From density inequalities to an energy bound: Sr³⁺

The strontium ion Sr³⁺ has 35 electrons and a fixed nucleus, with H = Σᵢ(−½∇ᵢ² − 38/rᵢ) + W (continuum, nonrelativistic, atomic units), where W sums 1/rᵢⱼ over 595 pairs. A state with density ρ has kinetic energy T ≥ K∫ρ^(5/3) with K = 2.235 (Lieb–Thirring, with Frank, Hundertmark, Jex and Nam's constant), and ⟨W⟩ ≥ D(ρ) − C∫ρ^(4/3) with C = 1.68 (Lieb–Oxford), where D is the Hartree energy. Use them to bound Sr³⁺'s lowest energy E.

Bounds are rounded outwards (lower ones down, upper ones up). Gaps and percentages come from the printed numbers.

The Hartree–Fock determinant [Ar] 3d¹⁰ 4s² 4p⁵ ²P° gives E ≤ −3129. It has T = 3129 against K∫ρ^(5/3) = 2296, and a repulsion 101 below its Hartree energy against the allowance C∫ρ^(4/3) = 218 (ρ spherically averaged). So Lieb–Thirring gives away 833, or 27% of T, and Lieb–Oxford 117.

Without W, Lieb–Thirring gives E ≥ −1.471 × 38² × 35^(1/3) ≥ −6949, where the exact shells give −38²(2/2 + 8/8 + 18/18 + 7/32) ≥ −4648. To keep W, use D(ρ) ≥ ∫Vρ − D(σ), which drops D(ρ − σ) ≥ 0. Here σ is a sum of Gaussians of charges q and radii a, with the potential V = Σq erf(r/a)/r. Then E ≥ 35μ − D(σ) + ∫min[Kρ^(5/3) − Cρ^(4/3) − (38/r − V + μ)ρ], minimized over ρ at each point. With (q, a) = (0.78, 0.012), (4.5, 0.059), (12.6, 0.19), (16.9, 0.57) and μ = −2.4, E ≥ −5080. That is still 432 below the bare shells.

Instead, apply Lieb–Thirring only to a share ε of T, just to tame the concave term, and keep the rest exact. As f(ρ) = εKρ^(5/3) − Cρ^(4/3) ≥ −C²ρ/(4εK), that costs about εT + 35C²/(4εK) = 3129ε + 11.0/ε, which suggests ε ≈ 0.059. The full bound is best at ε = 0.057, which leaves 35 electrons in h = −0.4715∇² − 38/r + V − C²/(0.228K), a shift of about 5.54. Then (q, a) = (1.5, 0.024), (6.8, 0.11), (16.9, 0.37), (9.7, 1.1) gives D(σ) ≤ 1304.12 (the unrounded sum of self-energies near 37.4, 168, 308, 34.1 and cross terms near 102, 77.1, 14.9, 336, 67.3, 159) and, per electron, the lower bounds 1s² −600.78, 2s² −83.62, 2p⁶ −76.22, 3s² −17.51, 3p⁶ −14.92, 3d¹⁰ −10.27, 4s² −7.51, 4p⁵ −6.91, so E ≥ −2102.93 − 1304.12 ≥ −3408.

A better line under f is a tangent to its convex envelope g, taken at the local value of σ: f(ρ) ≥ g(σ) + g′(σ)(ρ − σ). For ε = 0.082, g = f above ρ = (C/(2εK))³ = 96, where the determinant has about 8.7 electrons. Now h = −0.459∇² − 38/r + V + g′(σ), with (q, a) = (0.18, 0.012), (1.3, 0.028), (6.7, 0.11), (17.3, 0.37), (9.2, 1.1). The tables give its terms at a few radii (adding V's parts as rounded), and then its filled levels beside the unscreened ones.

r | σ | V | g′(σ)
0.02 | 8490 | 9 + 45 + 68 + 53 + 9 = 184 | 81.4
0.05 | 1240 | 4 + 26 + 64 + 52 + 9 = 155 | 11.2
0.1 | 454 | 2 + 13 + 54 + 52 + 9 = 130 | 0.827
0.2 | 80.1 | 0.9 + 6.5 + 33.2 + 48.0 + 9.3 = 97.9 | −3.85
0.5 | 10.9 | 0.4 + 2.6 + 13.4 + 32.7 + 8.8 = 57.9 | −3.85
1 | 0.584 | 0.2 + 1.3 + 6.7 + 17.3 + 7.4 = 32.9 | −3.85
2 | 0.0455 | 0.09 + 0.65 + 3.35 + 8.65 + 4.55 = 17.29 | −3.85

subshell | electrons | −38²/(1.836n²) | determinant's orbital energy | level ≥
1s | 2 | −786 | −585 | −567.08
2s | 2 | −197 | −81.5 | −80.75
2p | 6 | −197 | −74.1 | −74.80
3s | 2 | −87.4 | −14.6 | −15.96
3p | 6 | −87.4 | −11.8 | −13.64
3d | 10 | −87.4 | −6.78 | −9.27
4s | 2 | −49.2 | −2.86 | −6.00
4p | 5 | −49.2 | −2.09 | −5.42

With D(σ) ≤ 1297.26 (the unrounded sum of self-energies near 1.08, 24.1, 163, 323, 30.7 and cross terms near 8.67, 12.3, 9.49, 1.70, 86.6, 68.4, 12.3, 339, 62.9, 155) and ∫[σg′(σ) − g(σ)] ≤ 70.51, E ≥ −1990.02 − 1297.26 − 70.51 ≥ −3358. Other shares, with σ refitted, give:

ε | constant shift: E ≥ | tangent: E ≥ | gain
0.02 | −3645 | −3644 | 1
0.04 | −3433 | −3419 | 14
0.2 | −3843 | −3439 | 404
0.3 | −4366 | −3538 | 828

Evaluating each step in the determinant splits the gap (uncertified):

step | constant, ε = 0.057 | tangent, ε = 0.082
Lieb–Oxford | 117 | 117
Lieb–Thirring on εT | 47 | 68
replacing f by a line | 107 | 39
D(ρ − σ) | 1 | 1
the rest (orbital relaxation, mesh and rounding) | 7 | 4

The pointwise, constant and tangent bounds miss the determinant by 62%, 8.9% and 7.3% of its energy. In the last, Lieb–Oxford causes 51% of the gap. The bound −3358 closes 85% of the bare shells' gap. Onsager's smearing, which needs no share of T, gives the best bound, E ≥ −3224. The pointwise, constant and tangent bounds took 0.4, 0.7 and 5 seconds, but the constant one started from the σ of Onsager's bound, which took 3.